Blume–Capel model on the centred rectangular lattice, with J₁, J₂, J₃, J₄, J₅ and D

The infinite centred rectangular lattice consists of the integer points (x, y) with x + y even, with metric R² = x² + 2y². Each site has a spin S = 0 or ±1, and H = Σ J SᵢSⱼ + Σ D Sᵢ², counting each pair once, with couplings labelled by symmetry class.

class | R² | example | pairs per site
1 | 3 | (0,0) to (1,1) | 2
2 | 4 | (0,0) to (2,0) | 1
3 | 8 | (0,0) to (0,2) | 1
4 | 11 | (0,0) to (3,1) | 2
5 | 12 | (0,0) to (2,2) | 2

Bound the ground-state energy per site, E₀, for (J₁, J₂, J₃, J₄, J₅, D) = (−6, −3, 1, 1, 2, 7), (6, 3, 2, −1, −1, 5), (12, 13, 2, 11, 9, 25) and (4, 3, 4, −1, 1, 4).

With spatial averages Q = ⟨S²⟩ and C = ⟨SᵢSⱼ⟩, the energy per site is E = 2J₁C₁ + J₂C₂ + J₃C₃ + 2J₄C₄ + 2J₅C₅ + DQ. An inequality that holds in every state of a small cluster can be averaged over all the cluster's symmetry images. That makes it a linear constraint on these moments in any configuration, periodic or not. Below, a, b, c, … are the values on a cluster's sites, in order, and brackets give the classes of their pairs. Each step adds a constraint that the last optimum violates, and minimizes E again. The steps were picked from a wider search, with the final certificate known.

For (−6, −3, 1, 1, 2, 7), E = 7Q − 12C₁ − 3C₂ + C₃ + 2C₄ + 4C₅. Term by term, E ≥ −22 at the moments (Q, C₁, C₂, C₃, C₄, C₅) = (0, 1, 1, −1, −1, −1).
On the pair a (0,0), b (1,1) [in class 1], the integer N = a−b has ⟨N⟩ = 0 and ⟨N²⟩ = 2Q − 2C₁, so N(N−1) ≥ 0 gives L₁ = Q − C₁ ≥ 0. It was −1 at the last optimum; now linear programming gives E ≥ −15 at (1, 1, 1, −1, −1, −1).
On the straight row a (0,0), b (1,1), c (2,2) [ab, bc in class 1; ac in 5], a² + 2b² + c² − 3ab + 2ac − 3bc ≥ 0 in all 3³ states, so L₂ = 2Q − 3C₁ + C₅ ≥ 0. It was −2; now E ≥ −7 at (1, 1, 1, −1, −1, 1).
On a (0,0), b (1,1), c (3,1), d (0,2), add these lines, whose means follow the arrows:
  2b² + a² + c² + d² → 5Q
  −3(ab + bd) → −6C₁
  −3bc → −3C₂
  2ad → 2C₃
  2(ac + cd) → 4C₄
Over 3⁴ states the least sum is 0, so L₃ = 5Q − 6C₁ − 3C₂ + 2C₃ + 4C₄ ≥ 0. It was −10; now E ≥ −4 at (1, 1/3, 1, −1, 1/2, −1).
On the sites of L₂, −ab + ac − bc ≥ −1 in all 3³ states, so L₄ = 1 − 2C₁ + C₅ ≥ 0. It was −2/3; now E ≥ −13/4 at (1/2, 0, 1, −1, 5/8, −1).
On (0,0), (2,0) [in class 2], (a−b)(a−b−1) ≥ 0 gives L₅ = Q − C₂ ≥ 0. It was −1/2; now E ≥ −5/2 at (1/2, 0, 1/2, −1, 1/4, −1).
On (0,0), (2,2) [in class 5], a² + b² + 2ab ≥ 0 in all 3² states, so L₆ = Q + C₅ ≥ 0. It was −1/2; now E ≥ −12/5 at (3/5, 1/5, 3/5, −1, 1/2, −3/5).
On the sites of L₂, a² + c² − ab + 2ac − bc ≥ 0 in all 3³ states, so L₇ = Q − C₁ + C₅ ≥ 0. It was −1/5; now E ≥ −7/3 at (2/3, 1/3, 2/3, −1, 2/3, −1/3).
The certificate is E + 7/3 = (4/3)L₂ + (1/2)L₃ + (7/3)L₄ + (3/2)L₅ + (1/3)L₇, in which no term is negative. From above, a search of periodic cells suggests S = −1 where y ≡ 0, 1 mod 6; S = +1 for 3, 4; otherwise S = 0 (6-site cell). Per cell SᵢSⱼ sums to 4 over 12, 4 over 6, −2 over 6, 4 over 12 and −4 over 12 pairs, and the moments are (2/3, 1/3, 2/3, −1/3, 1/3, −1/3), so E₀ = −7/3.
Relative to the ordering energy (a uniformly random configuration’s energy minus this one’s), 14/3 + 7/3 = 7, the gap went 281%, 181%, 67%, 24%, 13%, 2.4%, 0.95%, 0, and dropping one constraint reopens it to 9.5% (L₂), 67% (L₃), 17% (L₄), 7.1% (L₅) or 0.95% (L₇). The simpler choice of S = −1 where y ≡ 0, 1 mod 4; otherwise S = +1 (4-site cell) has moments (1, 0, 1, −1, 0, −1), so the certificate's nonzero term is L₂ = 1, and it lies (4/3)·1 = 4/3 above the lower bound.

For (6, 3, 2, −1, −1, 5), E = 5Q + 12C₁ + 3C₂ + 2C₃ − 2C₄ − 2C₅. With L₁ to L₇, E ≥ −21 at (0, −1, −1, −1, 1, 1).
On (0,0), (3,1) [in class 4], (a−b)(a−b−1) ≥ 0 gives L₈ = Q − C₄ ≥ 0. It was −1; now E ≥ −19 at (0, −1, −1, −1, 0, 1).
On the sites of L₆, (a−b)(a−b−1) ≥ 0 gives L₉ = Q − C₅ ≥ 0. It was −1; now E ≥ −17 at (0, −1, −1, −1, 0, 0).
On the sites of L₅, a² + b² + 2ab ≥ 0 in all 3² states, so L₁₀ = Q + C₂ ≥ 0. It was −1; now E ≥ −16 at (1, −1, −1, −1, 1, 1).
On (1,−1), (0,0), (3,1) [ab in 1; bc in 4; ac in 5], (a+b−2c)(a+b−2c−1) ≥ 0 gives L₁₁ = 3Q + C₁ − 2C₄ − 2C₅ ≥ 0. It was −2; now E ≥ −14 at (1, −1, −1, −1, 1, 0).
On the sites of L₁₁, ab − ac − bc ≥ −1 in all 3³ states, so L₁₂ = 1 + C₁ − C₄ − C₅ ≥ 0. It was −1; now E ≥ −40/3 at (1/3, −1, −1/3, −1, 1/3, −1/3).
On the rhombus a (1,−1), b (0,0), c (2,0), d (1,1), add:
  2(b² + c²) + a² + d² → 6Q
  3(ab + ac + bd + cd) → 12C₁
  4bc → 4C₂
  2ad → 2C₃
Over 3⁴ states the least sum is 0, so L₁₃ = 3Q + 6C₁ + 2C₂ + C₃ ≥ 0. It was −20/3; now E ≥ −8/3 at (1, −2/3, 1, −1, 1, −2/3).
On the sites of L₁₃, add:
  2(a² + d²) + b² + c² → 6Q
  3(ab + ac + bd + cd) → 12C₁
  2bc → 2C₂
  4ad → 4C₃
Over 3⁴ states the least sum is 0, so L₁₄ = 3Q + 6C₁ + C₂ + 2C₃ ≥ 0. It was −2; now E ≥ −2 at (1/2, −1/2, 1/2, 1/2, 1/2, 0).
The certificate is E + 2 = 2L₁₂ + (4/3)L₁₃ + (1/3)L₁₄. Take S = −1 where x ≡ 0 mod 2; otherwise S = +1 (2-site cell). Per cell SᵢSⱼ sums to −4 over 4, 2 over 2, 2 over 2, −4 over 4 and 4 over 4 pairs, and the moments are (1, −1, 1, 1, −1, 1), so E₀ = −2.
Relative to the ordering energy, 10/3 + 2 = 16/3, the gap went 356%, 319%, 281%, 263%, 225%, 213%, 13%, 0, and dropping one constraint reopens it to 38% (L₁₂), 50% (L₁₃) or 13% (L₁₄). The simpler choice of S = 0 everywhere has moments (0, 0, 0, 0, 0, 0), so the certificate's nonzero term is L₁₂ = 1, and it lies 2·1 = 2 above the lower bound.

For (12, 13, 2, 11, 9, 25), E = 25Q + 24C₁ + 13C₂ + 2C₃ + 22C₄ + 18C₅. With L₁ to L₁₄, E ≥ −34 at (1, −1/3, −1, 1, −1, −1).
On the sites of L₁₁, ab + ac + bc ≥ −1 in all 3³ states, so L₁₅ = 1 + C₁ + C₄ + C₅ ≥ 0. It was −4/3; now E ≥ −818/41 at (1/41, −7/41, −1/41, 1, −33/41, −1/41).
On (−2,0), (0,0), (1,1) [bc in 1; ab in 2; ac in 4], a² + c² + ab + 2ac + bc ≥ 0 in all 3³ states, so L₁₆ = 2Q + C₁ + C₂ + 2C₄ ≥ 0. It was −72/41; now E ≥ −38/3 at (2/3, 0, −2/3, −2/3, −1/3, −2/3).
On the sites of L₁₁, a² + c² + ab + 2ac + bc ≥ 0 in all 3³ states, so L₁₇ = 2Q + C₁ + C₄ + 2C₅ ≥ 0. It was −1/3; now E ≥ −93/8 at (13/16, 1/16, −13/16, −1, −7/16, −5/8).
On a (0,0), b (2,0), c (3,1), d (0,2), add:
  3b² + a² + c² + d² → 6Q
  5bc → 5C₁
  4ab → 4C₂
  2ad → 2C₃
  3(ac + cd) → 6C₄
  4bd → 4C₅
Over 3⁴ states the least sum is −1, so L₁₈ = 1 + 6Q + 5C₁ + 4C₂ + 2C₃ + 6C₄ + 4C₅ ≥ 0. It was −67/16; now E ≥ −154/17 at (61/85, −27/85, −53/85, 1, −21/85, −37/85).
On (0,0), (0,2) [in class 3], (a−b)(a−b−1) ≥ 0 gives L₁₉ = Q − C₃ ≥ 0. It was −24/85; now E ≥ −202/25 at (21/25, −7/25, −21/25, 21/25, −1/25, −17/25).
On a (−2,0), b (0,0), c (2,0), d (−1,1), e (1,1), add:
  2(b² + d² + e²) + a² + c² → 8Q
  4(bd + be) + 2(ad + ce) → 12C₁
  4de + 3(ab + bc) → 10C₂
  4(ae + cd) → 8C₄
Over 3⁵ states the least sum is −2, so L₂₀ = 1 + 4Q + 6C₁ + 5C₂ + 4C₄ ≥ 0. It was −42/25; now E ≥ −27/5 at (4/5, 1/5, −3/5, 4/5, −3/5, −3/5).
The certificate is E + 27/5 = (8/3)L₁₅ + (11/30)L₁₆ + (28/5)L₁₇ + (31/30)L₁₈ + (1/15)L₁₉ + (17/10)L₂₀. Take S = 0 where x ≡ 0 mod 5; S = −1 for 1, 2; otherwise S = +1 (5-site cell). Per cell SᵢSⱼ sums to 2 over 10, −3 over 5, 4 over 5, −6 over 10 and −6 over 10 pairs, which matches the optimum, so E₀ = −27/5.
Relative to the ordering energy, 50/3 + 27/5 = 331/15, the gap went 130%, 66%, 33%, 28%, 17%, 12%, 0, and dropping one constraint reopens it to 9.6% (L₁₅), 1.0% (L₁₆), 12% (L₁₇), 16% (L₁₈) or 12% (L₂₀). Dropping just L₁₉ costs nothing. As C₁ = 1/5 + (2/5)L₁₆ + (6/5)L₁₇ − (3/5)L₁₈ − (6/5)L₁₉ + (2/5)L₂₀, any configuration within ε of E₀ has 1/5 − 18ε ≤ C₁ ≤ 1/5 + (12/11)ε.

For (4, 3, 4, −1, 1, 4), E = 4Q + 8C₁ + 3C₂ + 4C₃ − 2C₄ + 2C₅. With L₁ to L₂₀, E ≥ −7 at (1, 0, −1, −1, 1, −1).
On (0,0), (3,1), (0,2) [ac in 3; ab, bc in 4], (a−2b+c)(a−2b+c−1) ≥ 0 gives L₂₁ = 3Q + C₃ − 4C₄ ≥ 0. It was −2; now E ≥ −6 at (1, 0, −1, −1, 1/2, −1).
On the sites of L₂₁, −ab + ac − bc ≥ −1 in all 3³ states, so L₂₂ = 1 + C₃ − 2C₄ ≥ 0. It was −1; now E ≥ −53/13 at (1, −3/13, −7/13, −7/13, 3/13, −1).
On a (0,0), b (2,0), c (1,1), d (0,2), e (2,2), add:
  2c² + a² + b² + d² + e² → 6Q
  3(ac + bc + cd + ce) → 12C₁
  2(ab + de) → 4C₂
  2(ad + be) → 4C₃
  2(ae + bd) → 4C₅
Over 3⁵ states the least sum is 0, so L₂₃ = 3Q + 6C₁ + 2C₂ + 2C₃ + 2C₅ ≥ 0. It was −33/13; now E ≥ −2 at (1, 0, −1, −1, 0, 1/2).
On a (0,0), b (2,0), c (−1,1), d (1,1), e (0,2), f (2,2), add:
  a² + b² + d² + e² + f² → 5Q
  2(ad + bd + de + df) + ac + ce → 10C₁
  2(ab + ef) + cd → 5C₂
  2(ae + bf) → 4C₃
  bc + cf → 2C₄
  2(af + be) → 4C₅
Over 3⁶ states the least sum is 0, so L₂₄ = 5Q + 10C₁ + 5C₂ + 4C₃ + 2C₄ + 4C₅ ≥ 0. It was −2; now E ≥ −4/3 at (5/9, −1/9, −1/3, −1/3, 1/3, 1/6).
The certificate is E + 4/3 = (2/9)L₁₃ + (2/9)L₁₄ + (4/3)L₂₂ + (1/3)L₂₃ + (1/3)L₂₄. Take S = −1 where 2x + y ≡ 0, 1 mod 6; S = +1 for 3, 4; otherwise S = 0 (6-site cell). Per cell SᵢSⱼ sums to −2 over 12, −2 over 6, −2 over 6, 4 over 12 and 2 over 12 pairs, and the moments are (2/3, −1/6, −1/3, −1/3, 1/3, 1/6), so E₀ = −4/3.
Relative to the ordering energy, 8/3 + 4/3 = 4, the gap went 142%, 117%, 69%, 17%, 0, and dropping one constraint reopens it to 3.3% (L₁₃), 6.7% (L₁₄), 29% (L₂₂), 12% (L₂₃) or 17% (L₂₄). The simpler choice of S = −1 where x − y ≡ 0 mod 4; otherwise S = +1 (2-site cell) has moments (1, 0, −1, −1, 0, 1), so the certificate's nonzero term is L₂₃ = 1, and it lies (1/3)·1 = 1/3 above the lower bound.

The searches whose results were kept took 0.9 s.